Raising a lower bound with T1 and T2 operators, a few at a time: one C–C σ bond and two C–H σ bonds of thymine with its C1–C2 bond stretched to 2.85 Å

Thymine (C₅H₆N₂O₂, SMILES Cc1c[nH]c(=O)[nH]c1=O, with its heavy atoms numbered from the left), with its C1–C2 bond stretched from 1.49 to 2.85 Å. Bond lengths in Å: C1–H10, C1–H12 1.09. We keep 6 electrons in 6 localized RHF/6-31G orbitals, and freeze the other 60. Filled in the mean field: 1 = σ(C1–H12), 2 = σ(C1–H10), 3 = σ(C1–C2). Empty: 4 = σ*(C1–C2), 5 = σ*(C1–H10), 6 = σ*(C1–H12).

Let a_p and b_p remove an up and a down electron from orbital p, and E_pq = a_p†a_q + b_p†b_q. Then H = Σ h_pq E_pq + ½ Σ (pq|rs) (E_pq E_rs − δ_qr E_ps) is defined by these rounded integrals, with h_pq = h_qp and (pq|rs) = (qp|rs) = (rs|pq). Any others are set to zero. That can drop small repulsion integrals. With that and the rounding, this H is only a model of the active space. Energies are in millihartree.
h11 = −2794, h22 = −2787, h33 = −1947, h44 = −2103, h55 = −1884, h66 = −1890, h12 = −162, h13 = −12, h14 = −7, h15 = −47, h16 = −263, h23 = −13, h24 = −8, h25 = −263, h26 = −46, h34 = −404, h35 = −19, h36 = −21, h45 = −13, h46 = −13, h56 = −9
(11|11) = 692, (11|22) = 412, (11|33) = 286, (11|44) = 384, (11|55) = 409, (11|66) = 637, (22|22) = 692, (22|33) = 286, (22|44) = 385, (22|55) = 636, (22|66) = 411, (33|33) = 443, (33|44) = 417, (33|55) = 277, (33|66) = 278, (44|44) = 470, (44|55) = 373, (44|66) = 374, (55|55) = 635, (55|66) = 405, (66|66) = 635
(12|12) = 17, (13|13) = 13, (14|14) = 27, (15|15) = 20, (16|16) = 158, (23|23) = 13, (24|24) = 27, (25|25) = 158, (26|26) = 20, (34|34) = 159, (36|36) = 10, (45|45) = 20, (46|46) = 20, (56|56) = 19
(11|12) = 19, (11|13) = −10, (11|24) = −12, (11|25) = 95, (11|26) = 30, (11|34) = 125, (11|36) = 26, (11|45) = −25, (22|12) = 19, (22|14) = −12, (22|15) = 31, (22|16) = 94, (22|34) = 125, (22|35) = 24, (22|46) = −26, (33|13) = 15, (33|14) = 16, (33|16) = 46, (33|23) = 15, (33|24) = 16, (33|25) = 46, (33|34) = −61, (33|46) = 10, (44|13) = 13, (44|14) = 14, (44|16) = 85, (44|23) = 12, (44|24) = 14, (44|25) = 85, (44|34) = 28, (44|56) = −12, (55|12) = 12, (55|15) = 24, (55|16) = 94, (55|23) = −11, (55|25) = −24, (55|34) = 120, (55|35) = 22, (55|46) = −21, (66|12) = 12, (66|13) = −12, (66|16) = −22, (66|25) = 95, (66|26) = 23, (66|34) = 121, (66|36) = 24, (66|45) = −19
(12|15) = 16, (12|25) = 10, (12|26) = 16, (12|56) = 14, (13|14) = 18, (13|16) = 15, (13|46) = 12, (14|24) = 12, (14|36) = 10, (14|46) = 20, (15|26) = 14, (15|56) = 16, (16|25) = 41, (16|34) = 40, (16|36) = −10, (23|24) = 18, (23|25) = 14, (23|45) = 12, (24|35) = 11, (24|45) = 20, (25|34) = 40, (26|56) = 17, (34|36) = 10, (35|45) = 12, (36|46) = 11

E₀ is the lowest energy of this finite-basis H for 6 electrons with total spin 0. ⟨H⟩ is linear in the moments γ_pq = ⟨E_pq⟩ and Γ(pq|rs) = ⟨E_pq E_rs⟩ − δ_qr γ_ps, the spin-free one- and two-electron reduced density matrices (RDMs). As H is real, we can take the state to be real, with γ_pq = γ_qp and Γ(pq|rs) = Γ(rs|pq) = Γ(qp|sr). Minimizing ⟨H⟩ over all values of the moments that meet a chosen set of necessary conditions is a semidefinite program, and gives a lower bound (the variational 2-RDM method, or bootstrap).

Our operators are the excitations E_pq, the triplet excitations M_pq = √6 b_p†a_q, the singlet pairs S_pq = b_q a_p + b_p a_q, the triplet pairs T_pq = √6 a_q a_p, the hole pairs S† and T†, and c_p = √2 a_p and c†. The square roots only clear fractions. Averaging a state over all directions of its spin leaves γ and Γ unchanged, so we always do so, for trial states too. Then γ and Γ determine the averages of our operators' products, through ⟨a_p†a_q⟩ = γ_pq/2, ⟨a_p†b_r†b_s a_q⟩ = [2Γ(pq|rs) + Γ(ps|rq)]/6 and ⟨a_p†a_r†a_s a_q⟩ = [Γ(pq|rs) − Γ(ps|rq)]/6, and the same with a and b exchanged.

The N-representability conditions that we impose are:
- Sum rules, two for the number of electrons and one for the total spin: Σ γ_pp = 6, Σ_r Γ(pq|rr) = 5γ_pq and Σ_r Γ(pr|rq) = −γ_pq.
- The square O†O has ⟨O†O⟩ ≥ 0 for every real combination O of the operators in a chosen basis, so that their moment matrix ⟨A†B⟩ is positive semidefinite. It has a block for each type of operator, and the constant 1 counts as type E. Complete blocks give the P (S, T), Q (S†, T†) and G (E, M) conditions.

For a cubic operator O, the three-body terms cancel in the anticommutator {O†, O} = O†O + OO†, which we take as its square. So ⟨{O†, O}⟩ ≥ 0 is one more condition on the same moments (Erdahl). Cubic operators in the basis get blocks of their own, with entries ⟨{A†, B}⟩. The blocks Ec and Ma hold the products E_pq c_r (spin 1/2) and M_pq a_r (spin 3/2), and if complete they give the T2 condition. Sc and Ta hold S_pq c_r (spin 1/2) and T_pq a_r (spin 3/2), and give T1. Not all are independent, as S_pq c_r + S_qr c_p + S_rp c_q = 0. As in the T2′ condition, block Ec can also take linear operators L′ and L″, through ⟨(O + L′)†(O + L′) + (O + L″)(O + L″)†⟩ ≥ 0. We still write this as ⟨{O†, O}⟩, counting L′ and L″ among O's terms and marking them, as in c1′ and c1″.

This H is small enough to diagonalize, so we do that first. To make a trial state, we take the main kets of the exact lowest state, and optimize and round their amplitudes. This trial state, which we don't normalize, gives an upper bound. In its kets, pq creates the singlet pair a_p†b_q† + a_q†b_p†, and pp creates a_p†b_p†.
ψ = 1000|11 22 33⟩ − 354|11 22 44⟩ − 91|11 33 55⟩ − 91|22 33 66⟩ + 84|11 22 34⟩ + 33|11 44 55⟩ + 33|22 44 66⟩ − 30|11 22 46⟩ + 24|11 23 45⟩ + 21|13 22 46⟩ − 20|11 22 45⟩ + 13|11 25 44⟩ − 13|11 26 33⟩ − 12|11 33 44⟩ + 12|12 33 56⟩ − 12|22 33 44⟩ + 11|16 22 44⟩ − 10|11 22 36⟩ − 10|11 25 33⟩ − 9|11 22 35⟩ + 9|11 23 44⟩ + 9|33 55 66⟩ − 8|11 34 55⟩ + 8|12 33 44⟩ − 8|22 33 55⟩ − 8|22 34 66⟩ − 7|11 33 66⟩ − 7|16 22 33⟩ − 7|16 25 33⟩ − 6|12 33 55⟩ + 6|13 22 44⟩ − 6|16 22 34⟩ − 5|12 33 66⟩ − 5|13 22 66⟩ − 4|11 22 66⟩ − 4|11 25 34⟩ + 4|11 26 44⟩ − 4|11 33 45⟩ − 4|12 44 56⟩ − 4|15 22 33⟩ + 3|11 35 44⟩ + 3|11 44 66⟩ + 3|11 46 55⟩ − 3|13 46 55⟩ − 3|14 22 33⟩ + 3|16 25 44⟩ − 3|22 33 46⟩ + 3|22 36 44⟩ + 3|22 44 55⟩ − 3|23 45 66⟩ − 3|44 55 66⟩ − 2|11 22 56⟩ + 2|11 25 46⟩ + 2|11 33 56⟩ + 2|12 44 55⟩ + 2|12 44 66⟩ − 2|13 22 45⟩ + 2|22 45 66⟩ + |11 24 36⟩ + |12 34 56⟩ + |16 22 45⟩ − |16 44 55⟩ + |22 33 56⟩ − |25 44 66⟩
Its energy is U ≈ −9475.213, and its correlation energy, counted from its first ket, is 96. The orbitals hold 1.98, 1.98, 1.76, 0.24, 0.02 and 0.02 electrons. By the gap we mean U minus the lower bound, and by a gain or loss a rise or fall of the lower bound. We also use E₀ to judge our progress and decide when to stop.

We start with every linear and quadratic operator in the basis. The bound is then −9481.63.

At each step we look for single operators or small groups that would rule out the current minimizer, and shortlist them, mainly by cheap estimates that use ψ. We try each candidate by solving again, and keep the one that raises the bound most per operator. Those that we show or work through are picked afterwards: the winner, and a sample that favours large gains and violations. Choices are made before rounding, and ties or very near ties are broken arbitrarily. Gains, losses and computed bounds follow from the rounded gaps, so a very small gain or loss shows as zero. Moments, matrix entries, weights and other diagnostics are each rounded from unrounded values, so they can disagree in the last digits, or show as zero when small. Numbers are computed in floating point unless they are called proved. Proved bounds are rounded outwards, and the windows between them come from the printed numbers, as do percentages. By the minimizer we mean the optimal moments, taken near their analytic centre if they aren't unique.

The dual solution is a certificate: it writes ⟨H⟩ as the bound plus nonnegative terms, such as weighted squares. A term's slack is its value in ψ, so the slacks add up to the gap and show where the bound, or ψ, falls short. In a tight certificate, an operator's square can therefore have a large weight only if the operator nearly annihilates ψ. A certificate's split into squares isn't unique, so squares that we quote in different places can come from different splits.

Step 1. The gap is 6.42. We try 26 candidates, and show 5.
Slack in each block or other part of the certificate, leaving out any that rounds to zero: E 3.3, M 1.2, S 0.6, S† 0.7, T 0.4, T† 0.2.
The off-diagonal moments that lower the minimizer's energy most, relative to ψ, are Γ(25|25) = −0.202 (−0.180 in ψ; coefficient 158 in ⟨H⟩, counting every term with this moment), Γ(16|16) = −0.197 (−0.180 in ψ; coefficient 158 in ⟨H⟩), Γ(34|34) = −0.623 (−0.617 in ψ; coefficient 159 in ⟨H⟩) and Γ(16|44) = −0.021 (−0.016 in ψ; coefficient 170 in ⟨H⟩).
Gains from some candidates: M43a4, M43a5 and M52a5 → 0.27; M43a5 and M52a5 → 0.21; M43a5, M52a5 and M53a4 → 0.32; S23c4, S24c3 and S33c5 → 0.05; S23c4, S33c5 and S45c3 → 0.07.
A larger group can help where its members can't. So when progress is slow, we may also add many of a block's operators at once, and repeatedly drop those that the certificate needs least. Of the groups along the way that are small enough for one step (never over 14) and keep over 15% of the gain that the pruning starts with, we take the one that gains most per operator. Blocks that are hardly violated or lack fewer than four operators are left out. A dash means that the operators added gain too little to be worth pruning, or that pruning left no such group. In blocks Ec, Ma and Sc the pruning starts from only 64 of the missing operators.
block | lowest eigenvalue if complete | missing operators | gain from all | group left by pruning | its gain | per operator
Ec | −0.035 | 228 | 6.18 | E11c6, E22c5, E31c4, E32c4, E33c5, E42c3, E43c2, E44c5, E45c4, c2′, c5″, c6″ | 0.40 | 0.033
Ma | −0.034 | 90 | 5.04 | M34a5, M43a4, M43a5, M43a6, M52a5, M61a6 | 0.69 | 0.12
Sc | −0.034 | 90 | 5.20 | S11c3, S12c3, S22c3, S33c2, S33c4, S44c1, S44c2, S44c3, S44c5, S44c6, S45c2, S45c3, S46c1, S66c3 | 1.58 | 0.11
Ta | −0.0065 | 20 | 0.23 | – | – | –
We keep M34a5, M43a4, M43a5, M43a6, M52a5 and M61a6.

Step 2. The gap is 5.73. We try 48 candidates, and show 11.
Terms with most slack, taking at most one from each block: the square of E22 + 0.95 E55 + 0.89 E12 − 3.71 + … with weight 36 has 0.7; the square of M52a5 + 0.65 M61a6 − 0.37 M43a4 − 0.3 M43a5 + … with weight 69 has 0.5; the square of M66 + 0.98 M44 + 0.97 M55 + 0.71 M33 + … with weight 25 has 0.39.
(a) The minimizer has γ66 = 0.026 (0.022 in ψ) and γ44 = 0.244 (0.240 in ψ). For A = T14a6, B = T15a6 and C = T12a5,
⟨{A†, A}⟩ = 6 − 3γ11 − 3γ44 − 3γ66 + Γ(11|44) + Γ(11|66) − Γ(14|41) − Γ(16|61) + Γ(44|66) − Γ(46|64) = 0.0003
⟨{A†, B}⟩ = −3γ45 + Γ(11|45) − Γ(14|51) + Γ(45|66) − Γ(46|65) = −0.0044, ⟨{B†, B}⟩ = 6 − 3γ11 − 3γ55 − 3γ66 + Γ(11|55) + Γ(11|66) − Γ(15|51) − Γ(16|61) + Γ(55|66) − Γ(56|65) = 0.004
⟨{A†, C}⟩ = Γ(24|56) − Γ(26|54) = 0.0035, ⟨{B†, C}⟩ = 3γ26 − Γ(11|26) + Γ(12|61) + Γ(25|56) − Γ(26|55) = 0.002, ⟨{C†, C}⟩ = 6 − 3γ11 − 3γ22 − 3γ55 + Γ(11|22) + Γ(11|55) − Γ(12|21) − Γ(15|51) + Γ(22|55) − Γ(25|52) = 0.007
So O = A + 0.6B − 0.5C has ⟨{O†, O}⟩ = −0.0065, against 0.0041 in ψ.
Adding T12a5, T14a6 and T15a6 gains 0.02, though none of them helps alone.
(b) The minimizer has Γ(23|45) = −0.049 (−0.040 in ψ; coefficient 24 in ⟨H⟩) and Γ(55|55) = 0.020 (0.017 in ψ). For A = M52a5, B = M43a5, C = M33a4 and D = M34a5,
⟨{A†, A}⟩ = 3γ55 − Γ(22|55) − 2Γ(25|52) − 3Γ(55|55) = 0.00932
⟨{A†, B}⟩ = −2Γ(23|45) − Γ(25|43) = 0.06753, ⟨{B†, B}⟩ = 3γ44 − 2Γ(33|44) + Γ(33|55) − Γ(34|43) − Γ(35|53) − 2Γ(44|55) − Γ(45|54) = 0.7009
⟨{A†, C}⟩ = 0, ⟨{B†, C}⟩ = −3Γ(34|54) = −0.0293, ⟨{C†, C}⟩ = 3γ33 − 3Γ(33|33) − Γ(33|44) − 2Γ(34|43) = 0.0104
⟨{A†, D}⟩ = −2Γ(24|35) − Γ(25|34) = 0.1538, ⟨{B†, D}⟩ = −3Γ(34|34) = 1.8590, ⟨{C†, D}⟩ = 3Γ(33|35) + Γ(34|45) − Γ(35|44) = −0.0792, ⟨{D†, D}⟩ = 3γ33 − 2Γ(33|44) − 2Γ(33|55) − Γ(34|43) − Γ(35|53) + Γ(44|55) − Γ(45|54) = 5.193
So O = A − 0.36B − 0.3C + 0.094D has ⟨{O†, O}⟩ = −0.00041, against 0.0055 in ψ.
Adding M33a4 gains 0.10.
Gains from other candidates: M11a2 → 0.07; M34a6 → 0.09; M52a4 → 0.07; M53a4 → 0.04; M53a4 and M53a5 → 0.12; M61a5 → 0.07; M62a5 and M63a6 → 0.04; T13a4, T14a6 and T15a6 → 0.02; T23a4 and T23a5 → 0.01.
We keep M33a4, which takes two electrons from σ(C1–C2) and σ*(C1–C2) and puts one into σ(C1–C2). The new certificate has M33a4 in the square of M52a5 + 0.67 M61a6 − 0.41 M43a4 − 0.24 M33a4 + …, with weight 71, and its cross terms with M33a4 supply −42 of the coefficient −122 of Γ(33|34) in ⟨H⟩.

Step 3. The gap is 5.63. We try 48 candidates, and show 4.
Gains from some candidates: M11a2 → 0.08; M53a4 and M53a5 → 0.12; M61a5 → 0.07; T23a4, T23a5 and T34a6 → 0.03.
We again add many operators at once and prune them. In blocks Ec, Ma and Sc the pruning starts from only 64 of the missing operators.
block | lowest eigenvalue if complete | missing operators | gain from all | group left by pruning | its gain | per operator
Ec | −0.036 | 228 | 5.39 | – | – | –
Ma | −0.030 | 83 | 4.25 | M14a6, M22a4, M24a5, M41a2, M41a6, M42a5, M52a4, M53a5, M63a6 | 0.84 | 0.093
Sc | −0.035 | 90 | 4.41 | – | – | –
Ta | −0.0093 | 20 | 0.29 | T14a6, T15a6, T23a5, T24a5, T25a6, T34a5, T34a6, T35a6, T45a6 | 0.18 | 0.020
We keep M14a6, M22a4, M24a5, M41a2, M41a6, M42a5, M52a4, M53a5 and M63a6.

Step 4. The gap is 4.79. We try 31 candidates, and show 9.
(a) The minimizer has Γ(44|66) = 0.019 (0.009 in ψ) and Γ(14|24) = −0.05 (−0.01 in ψ; coefficient 24 in ⟨H⟩). For A = M41a6, B = M24a6 and C = M14a6,
⟨{A†, A}⟩ = 3γ44 − 2Γ(11|44) + Γ(11|66) − Γ(14|41) − Γ(16|61) − 2Γ(44|66) − Γ(46|64) = 0.0045
⟨{A†, B}⟩ = −3Γ(14|24) = 0.161, ⟨{B†, B}⟩ = 3γ22 − 2Γ(22|44) − 2Γ(22|66) − Γ(24|42) − Γ(26|62) + Γ(44|66) − Γ(46|64) = 5.18
⟨{A†, C}⟩ = −3Γ(14|14) = 0.094, ⟨{B†, C}⟩ = 3γ12 − 2Γ(12|44) − 2Γ(12|66) − Γ(14|42) − Γ(16|62) = 0.01, ⟨{C†, C}⟩ = 3γ11 − 2Γ(11|44) − 2Γ(11|66) − Γ(14|41) − Γ(16|61) + Γ(44|66) − Γ(46|64) = 5.23
So O = A − 0.03B − 0.02C has ⟨{O†, O}⟩ = −0.0022, against 0.0060 in ψ.
Adding M24a6 gains 0.14.
(b) The minimizer has Γ(44|55) = 0.017 (0.008 in ψ) and Γ(14|24) = −0.05 (−0.01 in ψ; coefficient 24 in ⟨H⟩). For A = M42a5, B = M14a5 and C = M24a5,
⟨{A†, A}⟩ = 3γ44 − 2Γ(22|44) + Γ(22|55) − Γ(24|42) − Γ(25|52) − 2Γ(44|55) − Γ(45|54) = 0.0043
⟨{A†, B}⟩ = −3Γ(14|24) = 0.161, ⟨{B†, B}⟩ = 3γ11 − 2Γ(11|44) − 2Γ(11|55) − Γ(14|41) − Γ(15|51) + Γ(44|55) − Γ(45|54) = 5.18
⟨{A†, C}⟩ = −3Γ(24|24) = 0.108, ⟨{B†, C}⟩ = 3γ12 − 2Γ(12|44) − 2Γ(12|55) − Γ(14|42) − Γ(15|52) = 0.01, ⟨{C†, C}⟩ = 3γ22 − 2Γ(22|44) − 2Γ(22|55) − Γ(24|42) − Γ(25|52) + Γ(44|55) − Γ(45|54) = 5.23
So O = A − 0.03B − 0.02C has ⟨{O†, O}⟩ = −0.0029, against 0.0054 in ψ.
Adding M14a5 gains 0.17.
Gains from other candidates: M32a3 → 0.03; M34a6 → 0.07; M41a5 and M42a6 → 0.13; M52a3 → 0.06; M53a4 → 0.06; M63a5 → 0.07; M64a6 → 0.05.
We keep M14a5, which takes two electrons from σ*(C1–C2) and σ*(C1–H10) and puts one into σ(C1–H12).

Step 5. The gap is 4.62. We try 48 candidates, and show 10.
Slack by part: E 2.16, M 0.80, S 0.31, S† 0.39, T 0.12, T† 0.09, Ma 0.75.
(a) The minimizer has Γ(44|55) = 0.017 (0.008 in ψ) and Γ(22|46) = 0.041 (0.035 in ψ; coefficient −52 in ⟨H⟩). For A = M42a5, B = M62a5, C = M14a5 and D = M24a5,
⟨{A†, A}⟩ = 3γ44 − 2Γ(22|44) + Γ(22|55) − Γ(24|42) − Γ(25|52) − 2Γ(44|55) − Γ(45|54) = 0.0070
⟨{A†, B}⟩ = 3γ46 − 2Γ(22|46) − Γ(24|62) − Γ(45|56) − 2Γ(46|55) = −0.0085, ⟨{B†, B}⟩ = 3γ66 + Γ(22|55) − 2Γ(22|66) − Γ(25|52) − Γ(26|62) − 2Γ(55|66) − Γ(56|65) = 0.0087
⟨{A†, C}⟩ = −3Γ(14|24) = 0.12, ⟨{B†, C}⟩ = −Γ(14|26) − 2Γ(16|24) = 0.00, ⟨{C†, C}⟩ = 3γ11 − 2Γ(11|44) − 2Γ(11|55) − Γ(14|41) − Γ(15|51) + Γ(44|55) − Γ(45|54) = 5.18
⟨{A†, D}⟩ = −3Γ(24|24) = 0.11, ⟨{B†, D}⟩ = −3Γ(24|26) = −0.02, ⟨{C†, D}⟩ = 3γ12 − 2Γ(12|44) − 2Γ(12|55) − Γ(14|42) − Γ(15|52) = 0.01, ⟨{D†, D}⟩ = 3γ22 − 2Γ(22|44) − 2Γ(22|55) − Γ(24|42) − Γ(25|52) + Γ(44|55) − Γ(45|54) = 5.23
So O = A + 0.7B − 0.02C − 0.02D has ⟨{O†, O}⟩ = −0.0051, against 0.0065 in ψ.
Adding M62a5 gains 0.12.
(b) The minimizer has γ66 = 0.0257 (0.0223 in ψ) and γ12 = 0.0050 (0.0017 in ψ; coefficient −324 in ⟨H⟩). For A = T15a6 and B = T25a6,
⟨{A†, A}⟩ = 6 − 3γ11 − 3γ55 − 3γ66 + Γ(11|55) + Γ(11|66) − Γ(15|51) − Γ(16|61) + Γ(55|66) − Γ(56|65) = 0.0055
⟨{A†, B}⟩ = −3γ12 + Γ(12|55) + Γ(12|66) − Γ(15|52) − Γ(16|62) = −0.0093, ⟨{B†, B}⟩ = 6 − 3γ22 − 3γ55 − 3γ66 + Γ(22|55) + Γ(22|66) − Γ(25|52) − Γ(26|62) + Γ(55|66) − Γ(56|65) = 0.0093
So O = A + 0.8B has ⟨{O†, O}⟩ = −0.0034, against 0.0082 in ψ.
Adding T15a6 and T25a6 gains 0.01.
(c) The minimizer has Γ(44|66) = 0.019 (0.009 in ψ) and Γ(11|45) = 0.029 (0.025 in ψ; coefficient −50 in ⟨H⟩). For A = M41a6 and B = M51a6,
⟨{A†, A}⟩ = 3γ44 − 2Γ(11|44) + Γ(11|66) − Γ(14|41) − Γ(16|61) − 2Γ(44|66) − Γ(46|64) = 0.0038
⟨{A†, B}⟩ = 3γ45 − 2Γ(11|45) − Γ(14|51) − 2Γ(45|66) − Γ(46|65) = −0.0077, ⟨{B†, B}⟩ = 3γ55 − 2Γ(11|55) + Γ(11|66) − Γ(15|51) − Γ(16|61) − 2Γ(55|66) − Γ(56|65) = 0.0091
So O = A + 0.7B has ⟨{O†, O}⟩ = −0.0025, against 0.0084 in ψ.
Adding M51a6 gains 0.11.
Gains from other candidates: M23a6 → 0.04; M24a6 → 0.11; M34a6 → 0.08; M44a6, M63a4 and M64a6 → 0.13; M52a3 → 0.07; M61a5 → 0.08; T13a4 and T23a4 → 0.01.
We keep M62a5, which takes two electrons from σ(C1–H10) and σ*(C1–H10) and puts one into σ*(C1–H12). Since M62a5 takes an electron from the nearly empty σ*(C1–H10), and its adjoint puts an electron into the nearly full σ(C1–H10), both nearly annihilate ψ, and its square averages to only 0.0066 there. The new certificate has M62a5 in the square of M42a5 − 0.39 M52a5 + 0.35 M43a4 + 0.33 M62a5 + …, with weight 38, and its cross terms with M62a5 supply −50 of the coefficient −52 of Γ(22|46) in ⟨H⟩.

Step 6. The gap is 4.50. We try 49 candidates, and show 7.
(a) The minimizer has Γ(44|55) = 0.017 (0.008 in ψ) and Γ(24|42) = −0.232 (−0.236 in ψ; coefficient 27 in ⟨H⟩). For A = M42a5, B = M42a4, C = M32a4 and D = M43a5,
⟨{A†, A}⟩ = 3γ44 − 2Γ(22|44) + Γ(22|55) − Γ(24|42) − Γ(25|52) − 2Γ(44|55) − Γ(45|54) = 0.0071
⟨{A†, B}⟩ = Γ(22|45) − Γ(24|52) − 3Γ(44|45) = 0.0006, ⟨{B†, B}⟩ = 3γ44 − Γ(22|44) − 2Γ(24|42) − 3Γ(44|44) = 0.0561
⟨{A†, C}⟩ = −3Γ(34|54) = −0.0302, ⟨{B†, C}⟩ = 3γ34 − 2Γ(22|34) − Γ(23|42) − 3Γ(34|44) = 0.1567, ⟨{C†, C}⟩ = 3γ33 − 2Γ(22|33) + Γ(22|44) − Γ(23|32) − Γ(24|42) − 2Γ(33|44) − Γ(34|43) = 0.692
⟨{A†, D}⟩ = −2Γ(23|44) + Γ(23|55) − Γ(24|43) − Γ(25|53) = 0.0219, ⟨{B†, D}⟩ = Γ(23|45) − Γ(25|43) = −0.075, ⟨{C†, D}⟩ = 0, ⟨{D†, D}⟩ = 3γ44 − 2Γ(33|44) + Γ(33|55) − Γ(34|43) − Γ(35|53) − 2Γ(44|55) − Γ(45|54) = 0.69
So O = A − 0.7B + 0.2C − 0.1D has ⟨{O†, O}⟩ = −0.0025, against 0.010 in ψ.
Adding M32a4 and M42a4 gains 0.24, and separately they gain 0.06 and 0.03.
(b) The minimizer has Γ(44|66) = 0.022 (0.009 in ψ). For A = M41a6, B = M14a6 and C = M24a6,
⟨{A†, A}⟩ = 3γ44 − 2Γ(11|44) + Γ(11|66) − Γ(14|41) − Γ(16|61) − 2Γ(44|66) − Γ(46|64) = 0.00347
⟨{A†, B}⟩ = −3Γ(14|14) = 0.091, ⟨{B†, B}⟩ = 3γ11 − 2Γ(11|44) − 2Γ(11|66) − Γ(14|41) − Γ(16|61) + Γ(44|66) − Γ(46|64) = 5.24
⟨{A†, C}⟩ = −3Γ(14|24) = 0.117, ⟨{B†, C}⟩ = 3γ12 − 2Γ(12|44) − 2Γ(12|66) − Γ(14|42) − Γ(16|62) = 0.00, ⟨{C†, C}⟩ = 3γ22 − 2Γ(22|44) − 2Γ(22|66) − Γ(24|42) − Γ(26|62) + Γ(44|66) − Γ(46|64) = 5.19
So O = A − 0.02B − 0.02C has ⟨{O†, O}⟩ = −0.00068, against 0.0042 in ψ.
Adding M24a6 gains 0.11.
Gains from other candidates: M34a6 → 0.09; M41a5 and M42a6 → 0.11; M42a4 → 0.03; S46c1, S56c1 and S66c2 → 0.02; T12a6, T13a4 and T23a4 → 0.03.
We keep M32a4 and M42a4. To see why M42a4 and M32a4 go together, note that M42a4|11 22 34⟩ = −M32a4|11 22 44⟩. These kets have amplitudes 84 and −354 in ψ, so they cancel in M42a4 − 0.24 M32a4. Its square averages to 0.021 in ψ, against 0.058 for M42a4 alone. The new certificate has M32a4 in the square of M42a5 + 0.37 M53a5 − 0.31 M42a4 − 0.16 M22a4 + 0.1 M32a4 + …, with weight 45, and its cross terms with M32a4 supply −4.2 of the coefficient −26 of γ23 in ⟨H⟩.

In tables, O combines the new operators, and perhaps some already in the basis, so that its square has a negative average at the minimizer.

Step 7. The gap is 4.26. We try 49 candidates, and show 10.
Off the diagonal, the energy is lowered most by Γ(16|16) = −0.192 (−0.180 in ψ; coefficient 158 in ⟨H⟩), Γ(25|25) = −0.191 (−0.180 in ψ; coefficient 158 in ⟨H⟩) and γ12 = 0.005 (0.002 in ψ; coefficient −324 in ⟨H⟩).
add | O | ⟨{O†, O}⟩ | in ψ | gain
M12a5 | M52a5 − 0.6 M12a5 − 0.35 M43a5 + 0.1 M34a5 − 0.04 M52a4 | −0.0019 | 0.0054 | 0.04
M23a4 | M63a6 − 0.6 M23a4 + 0.6 M61a6 − 0.14 M43a6 − 0.03 M14a6 | −0.0021 | 0.0095 | 0.06
M24a6 | M41a6 − 0.02 M14a6 − 0.02 M24a6 + 0.01 M41a2 | −0.0012 | 0.0034 | 0.09
M31a4 | M41a6 + 0.04 M31a4 − 0.02 M14a6 − 0.02 M43a6 + 0.012 M41a2 | −0.00040 | 0.0023 | 0.07
M31a4, M33a5, M33a6 | M33a6 − 0.8 M33a5 + 0.2 M43a6 + 0.12 M31a4 − 0.1 M32a4 − 0.07 M34a5 | −0.0043 | 0.018 | 0.16
M31a4, M41a4 | M41a6 − 0.5 M41a4 + 0.15 M31a4 − 0.1 M43a6 − 0.02 M14a6 | −0.0036 | 0.0074 | 0.15
M32a5 | M32a5 − 0.4 M52a5 − 0.3 M42a4 + 0.3 M62a5 − 0.2 M22a4 | −0.0017 | 0.0057 | 0.06
M44a6 | M63a6 + 0.8 M61a6 − 0.7 M44a6 − 0.4 M43a4 − 0.05 M14a6 | −0.0023 | 0.013 | 0.04
T15a6, T25a6 | T15a6 + T25a6 | −0.0066 | 0.010 | 0.02
T15a6, T25a6, T34a5 | T15a6 + 0.9 T25a6 − 0.5 T34a5 | −0.0092 | 0.0063 | 0.04
We keep M24a6, which takes two electrons from σ*(C1–C2) and σ*(C1–H12) and puts one into σ(C1–H10).

Step 8. The gap is 4.17. We try 48 candidates, and show 6.
add | O | ⟨{O†, O}⟩ | in ψ | gain
M11a2, M21a2 | M11a2 + 0.9 M21a2 | −0.0038 | 0.018 | 0.07
M64a6 | M64a6 − 0.8 M41a6 − 0.6 M62a5 + 0.6 M63a6 + 0.4 M22a4 + 0.03 M24a6 | −0.0050 | 0.012 | 0.08
M23a4 | M63a6 − 0.6 M23a4 + 0.6 M61a6 − 0.14 M43a6 − 0.03 M14a6 | −0.0023 | 0.0095 | 0.08
M44a6 | M63a6 + 0.8 M61a6 − 0.7 M44a6 − 0.4 M43a4 − 0.05 M14a6 | −0.0024 | 0.013 | 0.05
M61a5 | M52a5 − 0.27 M43a5 + 0.2 M22a4 − 0.1 M61a5 + 0.07 M34a5 − 0.06 M52a4 | −0.0012 | 0.0019 | 0.07
T15a6, T25a6, T34a5 | T15a6 + T25a6 − 0.5 T34a5 | −0.011 | 0.0071 | 0.04
We keep M64a6, which takes two electrons from σ*(C1–C2) and σ*(C1–H12) and puts one into σ*(C1–H12).

Step 9. The gap is 4.09. We try 49 candidates, and show 4.
Terms with most slack: the square of E22 + 0.99 E55 + 0.49 E12 − 2.87 + … with weight 136 has 0.7; the square of M41a6 + 0.46 M42a5 − 0.4 M53a5 − 0.27 M43a4 + … with weight 67 has 0.23.
Gains from some candidates: M31a4 → 0.07; M44a6 → 0.05; M53a4 → 0.03; M61a5 → 0.06.
We again add many operators at once and prune them. In blocks Ec, Ma and Sc the pruning starts from only 64 of the missing operators.
block | lowest eigenvalue if complete | missing operators | gain from all | group left by pruning | its gain | per operator
Ec | −0.032 | 228 | 3.85 | – | – | –
Ma | −0.022 | 68 | 2.71 | M22a5, M31a6, M32a5, M34a6, M41a3, M41a4, M42a3, M51a5, M52a6, M61a3, M61a4, M61a5, M62a6 | 0.93 | 0.072
Sc | −0.026 | 90 | 2.87 | – | – | –
Ta | −0.010 | 20 | 0.34 | T13a6, T15a6, T23a5, T24a5, T25a6, T34a5, T34a6, T35a6, T45a6 | 0.21 | 0.023
We keep M22a5, M31a6, M32a5, M34a6, M41a3, M41a4, M42a3, M51a5, M52a6, M61a3, M61a4, M61a5 and M62a6.

Step 10. The gap is 3.16. We try 30 candidates, and show 4.
Off the diagonal, the energy is lowered most by Γ(11|26) = −0.070 (−0.049 in ψ; coefficient 60 in ⟨H⟩), Γ(25|25) = −0.188 (−0.180 in ψ; coefficient 158 in ⟨H⟩), γ12 = 0.005 (0.002 in ψ; coefficient −324 in ⟨H⟩) and Γ(16|16) = −0.187 (−0.180 in ψ; coefficient 158 in ⟨H⟩).
add | O | ⟨{O†, O}⟩ | in ψ | gain
M11a2, M12a4, M31a3 | M11a2 − 0.7 M31a3 + 0.2 M12a4 − 0.06 M41a3 | −0.0070 | 0.014 | 0.29
M12a4 | (no short one found with round coefficients and a sizeable violation) | – | – | 0.15
M32a6 | M31a6 − 0.5 M32a5 + 0.4 M32a6 − 0.03 M41a3 + 0.02 M41a2 | −0.0023 | 0.012 | 0.11
T15a6, T25a6, T34a5 | T15a6 + T25a6 − 0.4 T34a5 | −0.016 | 0.0075 | 0.13
We keep M12a4, which takes two electrons from σ(C1–H10) and σ*(C1–C2) and puts one into σ(C1–H12). Since M12a4 puts an electron into the nearly full σ(C1–H12), and its adjoint puts an electron into the nearly full σ(C1–H10), both nearly annihilate ψ, and its square averages to only 0.060 there.

Steps 11 to 17, showing only what we keep:
step | gap | add | O | ⟨{O†, O}⟩ | in ψ | gain
11 | 3.01 | M61a2 | (no short one found with round coefficients and a sizeable violation) | – | – | 0.11
12 | 2.898 | M11a4 | (no short one found with round coefficients and a sizeable violation) | – | – | 0.115
13 | 2.783 | M21a4 | (no short one found with round coefficients and a sizeable violation) | – | – | 0.102
14 | 2.681 | M13a6 | (no short one found with round coefficients and a sizeable violation) | – | – | 0.074
15 | 2.607 | M32a6 | M31a6 − 0.4 M32a5 + 0.25 M32a6 − 0.07 M41a4 + 0.06 M13a6 − 0.03 M41a3 | −0.00084 | 0.0068 | 0.074
16 | 2.533 | M62a4 | (no short one found with round coefficients and a sizeable violation) | – | – | 0.060
17 | 2.473 | M53a4 | (no short one found with round coefficients and a sizeable violation) | – | – | 0.050

Step 18. The gap is 2.423. We try 52 candidates, and show 5.
Terms with most slack: the square of E22 + 0.97 E55 + 0.39 E33 − 2.77 + … with weight 185 has 0.44; the square of M52a5 − 0.98 M42a5 + 0.82 M42a4 − 0.75 M41a4 + … with weight 22 has 0.24.
Gains from some candidates: M12a5 → 0.043; M12a5, M21a5 and M33a5 → 0.131; M12a6, M21a6 and M33a6 → 0.137; M35a6 → 0.049; T15a6, T25a6 and T34a5 → 0.058.
We again add many operators at once and prune them. In blocks Ec and Sc the pruning starts from only 64 of the missing operators.
block | lowest eigenvalue if complete | missing operators | gain from all | group left by pruning | its gain | per operator
Ec | −0.017 | 228 | 2.180 | – | – | –
Ma | −0.010 | 47 | 1.048 | M11a6, M12a5, M12a6, M21a5, M21a6, M23a4, M23a5, M23a6, M51a2 | 0.462 | 0.051
Sc | −0.012 | 90 | 1.337 | S11c2, S11c3, S11c4, S11c6, S12c5, S22c5, S22c6, S46c3, S55c1, S56c1, S56c2, S66c1, S66c2 | 0.171 | 0.013
Ta | −0.0073 | 20 | 0.120 | – | – | –
We keep M11a6, M12a5, M12a6, M21a5, M21a6, M23a4, M23a5, M23a6 and M51a2.

Steps 19 to 21, showing only what we keep:
step | gap | add | O | ⟨{O†, O}⟩ | in ψ | gain
19 | 1.961 | M33a6 | (no short one found with round coefficients and a sizeable violation) | – | – | 0.050
20 | 1.911 | M35a6 | (no short one found with round coefficients and a sizeable violation) | – | – | 0.044
21 | 1.867 | M13a4 | (no short one found with round coefficients and a sizeable violation) | – | – | 0.042

At steps 2, 4, 11, 16 and 19 we also tried adding many operators at once and pruning them, but got no better small group. With 55 operators added, the bound is −9477.038 and the gap is 1.825. We stop here to keep the program small.

Gains from completing one block: Ec → 1.582; Ma → 0.450; Sc → 0.815; Ta → 0.011.
Completing every cubic block would leave a gap of 0.243.

To see which of the first 18 choices still matter, we take each out of the final basis in turn:
operators | gain when added | loss if removed now
M34a5, M43a4, M43a5, M43a6, M52a5, M61a6 | 0.69 | 1.097
M33a4 | 0.10 | 0.038
M14a6, M22a4, M24a5, M41a2, M41a6, M42a5, M52a4, M53a5, M63a6 | 0.84 | 1.25
M14a5 | 0.17 | 0.041
M62a5 | 0.12 | 0.062
M32a4, M42a4 | 0.24 | 0.410
M24a6 | 0.09 | 0.074
M64a6 | 0.08 | 0.005
M22a5, M31a6, M32a5, M34a6, M41a3, M41a4, M42a3, M51a5, M52a6, M61a3, M61a4, M61a5, M62a6 | 0.93 | 1.61
M12a4 | 0.15 | 0.082
M61a2 | 0.11 | 0.131
M11a4 | 0.115 | 0.046
M21a4 | 0.102 | 0.081
M13a6 | 0.074 | 0.093
M32a6 | 0.074 | 0.035
M62a4 | 0.060 | 0.024
M53a4 | 0.050 | 0.024
M11a6, M12a5, M12a6, M21a5, M21a6, M23a4, M23a5, M23a6, M51a2 | 0.462 | 0.500

The sum-of-squares certificate for the conditions that we chose, rounded to rational numbers and verified in exact arithmetic, proves E₀ ≥ −9477.038. These are some of its main squares:
weight | operator | slack
77 | S33† − 0.43 S34† + 0.32 S44† + 0.19 S13† + … | 0.03
72 | M41a6 + 0.74 M42a5 − 0.55 M32a5 − 0.41 M31a6 + … | 0.09
61 | M61a6 + 0.38 M11a6 − 0.32 M12a5 + 0.25 M53a5 + … | 0.16
46 | M42a4 + 0.83 M62a6 − 0.53 M41a4 − 0.39 M51a5 + … | 0.12
40 | M52a5 + 0.52 M22a5 − 0.45 M43a4 − 0.41 M21a6 + … | 0.14
29 | M41a4 + 0.97 M51a5 − 0.48 M42a5 + 0.3 M43a6 + … | 0.10
Note that S33†|11 22 44⟩ = S44†|11 22 33⟩. These kets have amplitudes −354 and 1000 in ψ, so they cancel in S33† + 0.35 S44†. Its square averages to 0.011 in ψ, against 0.45 for S33† alone.

With the trial state, we have proved −9477.038 ≤ E₀ ≤ −9475.213, a window of 1.825, or 1.9% of ψ's correlation energy. Our earlier diagonalization gave E₀ ≈ −9475.371, so the lower bound is off by 1.667 and the upper by 0.158.